Grand potential of free fermions on the checkerboard lattice at T = 1/2

The infinite checkerboard lattice has sites A and B in each cell (r₁,r₂). The bonds are A–A(1,0), A–B, A–B(1,0), A–B(0,−1), A–B(1,−1), B–B(0,1) and their translates, where a bare letter means cell 0. Spinless fermions hop with the one-particle matrix h, whose elements are −1 on every bond, at zero chemical potential. With Boltzmann's constant 1, bound W = −T ln 2 − Ω, where Ω is the grand potential per site.

Bounds are rounded outwards (lower ones down, upper ones up), and the gaps between them come from the printed numbers.

Over h's eigenvalues ε, Ω = ⟨ε⟩/2 − T⟨ln 2cosh(ε/2T)⟩. So W is the mean of g(x) = (1/2) ln cosh(√x) over the spectrum of x = h². As a sum of T ln(1 + x/ν²) over Matsubara frequencies ν, g has derivatives of alternating sign. The largest absolute row sum of h is 6, so x ≤ 36.

Summing the squares in a row of hᵏ gives the diagonal of h²ᵏ.
h²: 6×1² = 6; h⁴: 6² + 8×2² + 14×1² = 82; h⁶: 4×14² + 2×13² + 12² + 2×8² + 4×6² + 8×5² + 2×4² + 10×2² + 14×1² = 1824; h⁸: 82² + 4×58² + 2×54² + 2×50² + 4×36² + 8×32² + 2×26² + 10×14² + 4×10² + 8×8² + 2×6² + 16×3² + 2×2² + 14×1² = 48850.

For k = 0, 1, …, the moments mₖ = ⟨xᵏ⟩ begin 1, 6, 82, 1824, 48850, 1410736, 42460840, 1313652864. The means of (36 − x)xᵏ begin 30, 134, 1128, 16814, 347864, 8325656.

A Gauss, Radau or Lobatto rule replaces the spectrum by a few weighted nodes with the same moments up to order K, fixing none, one or both ends of x's range as nodes. The others are the roots of a polynomial that is orthogonal under the weight which vanishes at those ends. The rule integrates a Hermite interpolant of g, whose remainder has one sign, so rules with a node at 0 give lower bounds and the others upper bounds.
K = 1: Lobatto gives (5/6) g(0) + (1/6) g(36), so W ≥ 0.442.
   Gauss gives g(6), so W ≤ 0.882.
K = 2: Radau gives (23/41) g(0) + (18/41) g(41/3), so W ≥ 0.659.
   Radau gives (450/473) g(67/15) + (23/473) g(36) ≈ 0.683 + 0.129, so W ≤ 0.812.
K = 3: Lobatto gives 0.3912 g(0) + 0.5771 g(564/67) + 0.03172 g(36) ≈ 0 + 0.638 + 0.084, so W ≥ 0.722.
   Gauss, from the roots of 23x² − 666x + 2110, gives 0.8904 g(3.621) + 0.10956 g(25.336) ≈ 0.5484 + 0.2378, so W ≤ 0.787.
K = 4: Radau, from the roots of 1055x² − 35883x + 169681, gives 0.2410 g(0) + 0.6843 g(5.676) + 0.07467 g(28.34) ≈ 0 + 0.5809 + 0.1729, so W ≥ 0.753.
   Radau, from the roots of 3971x² − 88317x + 245173, gives 0.84533 g(3.2514) + 0.136185 g(18.99) + 0.0184854 g(36) ≈ 0.48049 + 0.24954 + 0.04905, so W ≤ 0.780.
K = 5: Lobatto, from the roots of 245173x² − 6911896x + 27419999, gives 0.1752 g(0) + 0.7230 g(4.776) + 0.08885 g(23.42) + 0.01296 g(36) ≈ 0 + 0.544 + 0.184 + 0.034, so W ≥ 0.762.
   Gauss, from the roots of 951x³ − 43738x² + 482835x − 1045118, gives 0.7710 g(2.859) + 0.1781 g(12.58) + 0.05090 g(30.55) ≈ 0.398 + 0.254 + 0.123, so W ≤ 0.775.

Gaps are relative to the last row's midpoint, W ≈ 0.769, and some odd K are skipped.
K | W ≥ | W ≤ | gap/W
6 | 0.7662 | 0.7725 | 0.82%
7 | 0.7674 | 0.7707 | 0.43%
8 | 0.7680 | 0.7698 | 0.23%
10 | 0.76848 | 0.76896 | 0.062%
12 | 0.76865 | 0.76880 | 0.020%
14 | 0.768717 | 0.768761 | 0.0057%
16 | 0.768732 | 0.768747 | 0.0020%
18 | 0.7687365 | 0.7687408 | 0.00056%
20 | 0.7687378 | 0.7687392 | 0.00018%
These rules and 20 exact moments took 0.2 s. The high-temperature series begins 3/2 − 41/12 + 304/15 − 83045/504 ≈ −146.4, with growing terms. At K = 8, knowing only x ≤ 72 gives W ≤ 0.7704, and having no ceiling W ≤ 0.7707, which multiply the gap by 1.3 and 1.5.

Now reverse the hopping's sign on the A–B(0,−1) and B–B(0,1) bonds.
h²: 6×1² = 6; h⁴: 6² + 2×2² + 14×1² = 58; h⁶: 2×11² + 2×10² + 2×8² + 2×4² + 6×2² + 22×1² = 648.
The moments become 1, 6, 58, 648, 7890, 101816, …, first differing at m₂. With the same K for both models, it takes K = 5 to prove that this lowers Ω, by W ≥ 0.778 against the old bound, W ≤ 0.775.